The best shape of cluster for the extended Hubbard model on the square lattice at n = 1/2

Spin-½ electrons move on an infinite two-dimensional lattice. The bond vectors, in the lattice basis, are (1,0), (0,1). Each site has four bonds.

  H = Σ_bonds [−t T_ij + V n_i n_j] + Σ_sites U d_i,

with T_ij = Σ_σ (c†_iσ c_jσ + h.c.), n_i = n_i↑ + n_i↓ and d_i = n_i↑ n_i↓. Here t = 1, V = 1 and U = 2. There are n = 1/2 electrons per site, and e is the ground-state energy per site.

Which of these clusters of four sites gives the highest lower bound on e? Sites are named by position, so 10 is the site at (1,0).
  (a) 01 02 10 11
  (b) 00 01 02 11
  (c) 00 01 10 11

Bounds are rounded outwards (lower ones down, upper ones up), and a tiny safety margin can shift even round values. Gaps come from the printed numbers.

Averaging a ground state over the lattice's symmetries keeps its energy and gives equivalent terms equal means. So if a cluster operator h has the same total coefficient, for each type of term, as one cell of H − μ Σ n_i, then e − 0.5μ = ⟨h⟩, which is at least the lowest level λ of h over all sectors of particle number and Sᶻ. Each bound has its own best μ, and a cluster's means refer to a mixture of the lowest states of h with the right density. A cell has two bonds, so with the sites numbered as listed, equal weights are:
cluster | bonds | shape | weight of a bond | of a site
(a) | 12 14 34 | path | 2/3 | 1/4
(b) | 12 23 24 | star | 2/3 | 1/4
(c) | 12 13 24 34 | 4-ring | 1/2 | 1/4

Upper bounds come from trial states. Uncorrelated sites, filled at random so as to minimize just the on-site terms, have energy 0.5. A Hartree–Fock state with no appreciable local spins and about equal densities on all sites gives e ≤ −0.7949. Separate strips holding 7/8 of the bonds, in matrix-product states of bond dimension 50, give e ≤ −0.7004. A gap is the distance from a lower bound to −0.7949, relative to the energy 0.5 + 0.7949 = 1.2949 gained over the uncorrelated sites.

Each bound is at its best μ. N lists the particle numbers in one optimal mixture, with uncertified probabilities.
cluster | equal weights | optimized weights | gap | N | seconds
(a) | −1.7463 | −1.6465 | 66% | 2 | 0.1
(b) | −1.8304 | −1.6269 | 64% | 2 | <0.1
(c) | −1.6465 | −1.6465 | 66% | 2 | <0.1

Cluster (b) is best after optimization, while with equal weights (c) is best. More bonds do not settle it: (c) has 4, against 3 in (b). Reweighting helps (b) most, by 0.2035.

The weights of (a), at μ = −0.86, round to
  h = −1.13(T_12 + T_34)/2 − 0.87 T_14 + 2.32(d_1 + d_4)/2 − 0.32(d_2 + d_3)/2 + 0.93(n_1 n_2 + n_3 n_4)/2 + 1.07 n_1 n_4 + 0.7(n_1 + n_4)/2 + 0.16(n_2 + n_3)/2.
With 0, 1, 2, … electrons the lowest levels are about 0.00, −0.86, −1.216, −1.179, −1.210, −0.07, 1.77, 6.20, 11.72. The proved minimum gives e ≥ −1.2165 − 0.86 × 0.5 = −1.6465.

For (b), at μ = 0, h is the sum over rows of the coefficient times the average of the operators.
operators | equal share | mean at equal shares (uncertified) | optimized coefficient, rounded
d_i, total 2:
  d_1, d_3, d_4 | 3/4 | 0.02 | 0.25
  d_2 | 1/4 | 0.22 | 1.75
n_i, total 0:
  n_1, n_3, n_4 | 3/4 | 0.36 | −0.44
  n_2 | 1/4 | 0.91 | 0.44
The terms that leave no choice add −2(T_12 + T_23 + T_24)/3 + 2(n_1 n_2 + n_2 n_3 + n_2 n_4)/3.
The levels are about 0.00, −1.04, −1.627, −1.47, −1.39, −1.31, −1.27, 3.55, 10.00. The proved minimum gives e ≥ −1.6269. Equal weights let ⟨n_2⟩ exceed ⟨n_1⟩ by 0.55, and the optimum brings both to about 0.50.

The gap 0.8320 of (b) splits among the terms of H by the difference of their uncertified means:
term | coefficient per site | mean in the bound | in the best trial state | part of the gap
T_ij | −2 | 0.9991 | 0.6561 | 0.686
d_i | 2 | 0.0569 | 0.0624 | 0.011
n_i n_j | 2 | 0.1287 | 0.1962 | 0.135

Two shapes can share H, each adding its own λ. Pairing (b) with (a) or (c) gains nothing at this precision.

Result: −1.6269 ≤ e ≤ −0.7949, a gap of 64%. The lower bound comes from cluster (b), as worked above.

With U and V set to zero, the optimized bounds become (a) −2.0001, (b) −2.0001 and (c) −2.0001, so now (a), (b) and (c) tie for best.